Seven neutrons in the 0i13/2 shell with a quadrupole force: bounds on the lowest I = 11/2 level

Seven neutrons occupy one j = 13/2 orbit, a finite basis of 14 states. In MeV,
H = −n₀ − 0.82 n₂ − 0.44 n₄ + 0.02 n₆ + 0.41 n₈ + 0.48 n₁₀ − 0.05 n₁₂,
where n_J counts the pairs of angular momentum J = 0, 2, …, 12. The pair energies are those of a pure quadrupole–quadrupole attraction, rounded. Bound E, the lowest of the eleven levels with total spin I = 11/2.

Bounds are rounded outwards (lower ones down, upper ones up), and the certificate's collected terms down. Gaps and percentages come from the printed numbers.

⟨H⟩ depends only on the mean n_J ≥ 0, so minimizing it under any conditions that every state obeys bounds E from below. There are 7·6/2 = 21 pairs, so E ≥ 21·(−1) = −21. Written as a sum over pairs, I² fixes X = 6 n₂ + 20 n₄ + 42 n₆ + 72 n₈ + 110 n₁₀ + 156 n₁₂ at I(I + 1) + 7·5·j(j + 1) = 143/4 + 6825/4 = 1742. These sum rules give −10.40, at n₀ = 59/6 and n₁₂ = 67/6.

The square of the rank-k multipole operator (k = 2, …, 13) can't be negative. Recoupled into pairs, it is G_k = 7 + 2 Σ R_k(J) n_J ≥ 0, with R_k(J) = −14{13/2 13/2 J; 13/2 13/2 k} (a 6j symbol). With v particles unpaired (the seniority), the quasi-spin Casimir gives n₀ = (7 − v)(9 − v)/28. The levels divide into 2 with v = 3, 5 with v = 5 and 4 with v = 7, so n₀ ≤ 6/7.

Of these 13 inequalities the minimum violates seven. Each step imposes the violated one that raises the bound most. Only the closest runners-up are named, and bounds come from the unrounded minima.
1. G₃ = 7 − (48620 n₀ + 31603 n₂ + 2105 n₄ − 19994 n₆ − 16654 n₈ + 10725 n₁₀ + 17303 n₁₂)/24310 is −20.6 there. Imposing G₃ ≥ 0 gives E ≥ −5.10, at n₄ ≈ 10.54, n₆ ≈ 0.886 and n₁₂ ≈ 9.58. In its place, G₁₃ (which was −13) would give −6.20, G₅ (which was −22) would give −7.56 and n₀ ≤ 6/7 would give −9.06.
2. G₄ = 7 + (7956 n₀ + 3519 n₂ − 2263 n₄ − 3006 n₆ + 1494 n₈ + 2349 n₁₀ − 3861 n₁₂)/3978 is −8.96 there. Imposing G₄ ≥ 0 gives E ≥ −3.93, at n₀ ≈ 3.77, n₆ ≈ 8.05, n₈ ≈ 0.328 and n₁₂ ≈ 8.85. In its place, G₁₂ (which was −3.7) would give −4.83, G₆ (which was −5.0) would give −4.84 and G₉ (which was −0.74) would give −5.07.
3. G₅ = 7 − (184756 n₀ + 39083 n₂ − 81415 n₄ − 2886 n₆ + 64614 n₈ − 60159 n₁₀ + 73931 n₁₂)/92378 is −7.6 there. Imposing G₅ ≥ 0 gives E ≥ −3.37, at n₂ ≈ 3.27, n₄ ≈ 4.34, n₆ ≈ 1.05, n₈ ≈ 3.97 and n₁₂ ≈ 8.37. In its place, G₁₃ (which was −1.3) would give −3.60.
4. G₆ = 7 + (41990 n₀ − 969 n₂ − 15865 n₄ + 13521 n₆ − 3489 n₈ − 2425 n₁₀ − 10153 n₁₂)/20995 is −0.46 there. Imposing G₆ ≥ 0 gives E ≥ −3.35, at n₀ ≈ 0.878, n₂ ≈ 1.55, n₄ ≈ 5.63, n₆ ≈ 0.465, n₈ ≈ 4.12 and n₁₂ ≈ 8.36.
5. Imposing n₀ ≤ 6/7 gives E ≥ −3.35, at n₀ = 6/7, n₂ ≈ 1.59, n₄ ≈ 5.60, n₆ ≈ 0.487, n₈ ≈ 4.11, n₁₀ ≈ 0.00290 and n₁₂ ≈ 8.36.
Now all 13 hold. For a certificate, subtract the conditions with rounded multipliers, collect terms, and give all 21 pairs the lowest coefficient:
H ≥ H − 0.466 G₃ − 0.329 G₄ − 0.164 G₅ − 0.0447 G₆ − 0.00661 (6/7 − n₀) − 0.00792 (X − 1742)
≥ 6.7650 − 0.4808 n₀ − 0.4814 n₂ − 0.4817 n₄ − 0.4813 n₆ − 0.4810 n₈ − 0.4816 n₁₀ − 0.4817 n₁₂
≥ 6.7650 − 21·0.4817 ≥ −3.36. The unrounded certificate, which isn't printed, proves the stronger −3.35.
Leaving out one group at a time, the linear program falls to −8.99 without the odd-rank G_k, to −5.07 without the even-rank G_k and by just 0.0001 (before rounding) without seniority.

Trial states in this sector bound E from above. The best I = 11/2 vector in 136 determinants (20 ms), with n_J ≈ 0.74, 1.97, 2.84, 2.91, 2.93, 3.48, 6.14, gives E ≤ −0.98. (A state of greatest G₂ does as well, to two decimals.) The best vector's excess of 2.38 MeV over −3.36 comes from the certificate's terms (multiplier times value in the unrounded state), led by 0.329·3.60 for G₄ (50%), 0.466·1.20 for G₃ (23%), 0.164·2.57 for G₅ (18%) and 0.0447·4.27 for G₆ (8%). The other 1% is rounding and smaller terms.

For O of the form a†a†a† (T1) or a†a†a (T2), the three-body terms of O†O + OO† ≥ 0 cancel, which leaves 34 matrix conditions on the n_J, of size ≤ 7. Step 5 violates 24, above all T2 at rank 7/2. That one implies 5 n₀ + 11 n₂ + 27 n₄ + 31 n₆ + 12 n₈ + 117 n₁₀ − 86 n₁₂ ≥ 0, where step 5 has −481, and this cut alone gives −2.55. With all 34, a minimum (uncertified) has n_J ≈ 0.86, 1.97, 2.97, 2.80, 2.81, 3.17, 6.43.
conditions | E ≥ | gap | time
sum rules | −10.40 | 362% | <1 ms
linear program | −3.35 | 91% | 2 ms
+ T1 | −1.58 | 23% | 20 ms
+ T2 | −1.38 | 15% | 60 ms
Gaps to the upper bound are shares of the 2.60 MeV of binding below 1.62, the mean energy of all states. So −1.38 ≤ E ≤ −0.98 MeV, with the lower bound from the T2 row, whose own certificate isn't printed.

Nearby spins have these numbers of levels, two lower bounds and upper bound.
I | levels | linear program | + T1, T2 | E ≤
3/2 | 4 | −3.58 | −1.50 | −0.40
5/2 | 7 | −3.55 | −1.49 | −0.46
7/2 | 9 | −3.50 | −1.46 | −0.97
9/2 | 10 | −3.43 | −1.42 | −1.02
11/2 | 11 | −3.35 | −1.38 | −0.98
13/2 | 13 | −3.25 | −1.32 | −0.79
15/2 | 12 | −3.13 | −1.24 | −0.68
17/2 | 13 | −2.99 | −1.14 | −0.64
The ground state lies at or below −1.02. Run on all 24 possible spins, listed or not, the linear program leaves I ≤ 35/2 for it, the least bound among the rest being −0.77 at I = 37/2. Adding T1 and T2 leaves I ≤ 17/2, the least bound among the rest being −1.01 at I = 19/2.